A sum of squares for three coupled anharmonic coordinates

(a) A particle in three dimensions has H = −∇² + V with V = x⁴ + y⁴ − xz/4 − yz/2 + 9z² (ħ²/2m = 1). E₀ is its lowest energy. Enclose E₀ between a sum of squares and a Gaussian.
(b) As in (a), with V = x⁴ + y⁴ − xz/4 − 2yz + 9z².
(c) As in (a), with V = x⁴ + y⁴ − xz/4 − 4yz + 9z².

Bounds are rounded outwards (lower ones down, upper ones up). Gaps and percentages come from the rounded numbers as printed.

(a) For any real vector field W, H = ΣAᵢ†Aᵢ + U with Aᵢ = ∂ᵢ + Wᵢ and U = V + div W − |W|². So E₀ ≥ min U.

W = (x, y, z) has div W = 3 and |W|² = x² + y² + z², so
  U = x⁴ + y⁴ − x² − xz/4 − y² − yz/2 + 8z² + 3
    = (x² − 3/5)² + (y² − 3/5)² + (1/5)(x − 5z/8)² + (1/5)(y − 5z/4)² + 487z²/64 + 57/25
and E₀ ≥ 57/25 = 2.28.

W = (x, y, 14z/5) has div W = 24/5 and |W|² = x² + y² + 196z²/25, so
  U = x⁴ + y⁴ − x² − xz/4 − y² − yz/2 + 29z²/25 + 24/5
    = (x² − 21/40)² + (y² − 11/20)² + (1/20)(x − 5z/2)² + (1/10)(y − 5z/2)² + 89z²/400 + 1351/320
and E₀ ≥ 1351/320 > 4.22.

Upper bound. Let ψ² be Gaussian with covariance C = [[α, κ, λ], [κ, β, ν], [λ, ν, δ]] and mean 0, so that its kinetic energy is tr C⁻¹/4. Here ⟨V⟩ = 3α² + 3β² − λ/4 − ν/2 + 9δ. With α = 1/3, β = 1/3, δ = 1/6, κ = 0, λ = 0 and ν = 0, E₀ ≤ (3/4 + 3/4 + 3/2) + (1/3 + 1/3 + 3/2) = 31/6 < 5.17.

So 4.22 ≤ E₀ ≤ 5.17, a gap of 19% of the zero-point energy (5.12). Numerically (uncertified) E₀ ≈ 5.119. On the same scale the lower bounds 2.28 and 4.22 miss it by 55% and 18%, and the upper by 1.0%.

(b) W = (x, y, z) has div W = 3 and |W|² = x² + y² + z², so
  U = x⁴ + y⁴ − x² − xz/4 − y² − 2yz + 8z² + 3
    = (x² − 5/8)² + (y² − 5/8)² + (1/4)(x − z/2)² + (1/4)(y − 4z)² + 63z²/16 + 71/32
and E₀ ≥ 71/32 > 2.21.

W = (x, y, 5z/2) has div W = 9/2 and |W|² = x² + y² + 25z²/4, so
  U = x⁴ + y⁴ − x² − xz/4 − y² − 2yz + 11z²/4 + 9/2
    = (x² − 3/5)² + (y² − 7/10)² + (1/5)(x − 5z/8)² + (2/5)(y − 5z/2)² + 11z²/64 + 73/20
and E₀ ≥ 73/20 = 3.65.

Upper bound. Here ⟨V⟩ = 3α² + 3β² − λ/4 − 2ν + 9δ. With α = 1/3, β = 1/3, δ = 1/6, κ = 0, λ = 0 and ν = 0, E₀ ≤ (3/4 + 3/4 + 3/2) + (1/3 + 1/3 + 3/2) = 31/6 < 5.17.

So 3.65 ≤ E₀ ≤ 5.17, a gap of 30% of the zero-point energy (5.10). Numerically (uncertified) E₀ ≈ 5.092. On the same scale the lower bounds 2.21 and 3.65 miss it by 57% and 28%, and the upper by 1.5%.

(c) W = (x, y, z) has div W = 3 and |W|² = x² + y² + z², so
  U = x⁴ + y⁴ − x² − xz/4 − y² − 4yz + 8z² + 3
    = (x² − 3/5)² + (y² − 4/5)² + (1/5)(x − 5z/8)² + (3/5)(y − 10z/3)² + 241z²/192 + 2
and E₀ ≥ 2.

W = (x, y/2, 2z) has div W = 7/2 and |W|² = x² + y²/4 + 4z², so
  U = x⁴ + y⁴ − x² − xz/4 − y²/4 − 4yz + 5z² + 7/2
    = (x² − 7/12)² + (y² − 13/24)² + (1/6)(x − 3z/4)² + (5/6)(y − 12z/5)² + 17z²/160 + 1651/576
and E₀ ≥ 1651/576 > 2.86.

Upper bound. Here ⟨V⟩ = 3α² + 3β² − λ/4 − 4ν + 9δ. With α = 1/3, β = 1/3, δ = 1/6, κ = 0, λ = 1/150 and ν = 1/30, E₀ ≤ (1225/1632 + 1249/1632 + 625/408) + (1/3 + 1/3 − 1/600 − 2/15 + 3/2) < 5.08.

So 2.86 ≤ E₀ ≤ 5.08, a gap of 44% of the zero-point energy (5.06). Numerically (uncertified) E₀ ≈ 5.004. On the same scale the lower bounds 2.00 and 2.86 miss it by 59% and 42%, and the upper by 1.5%.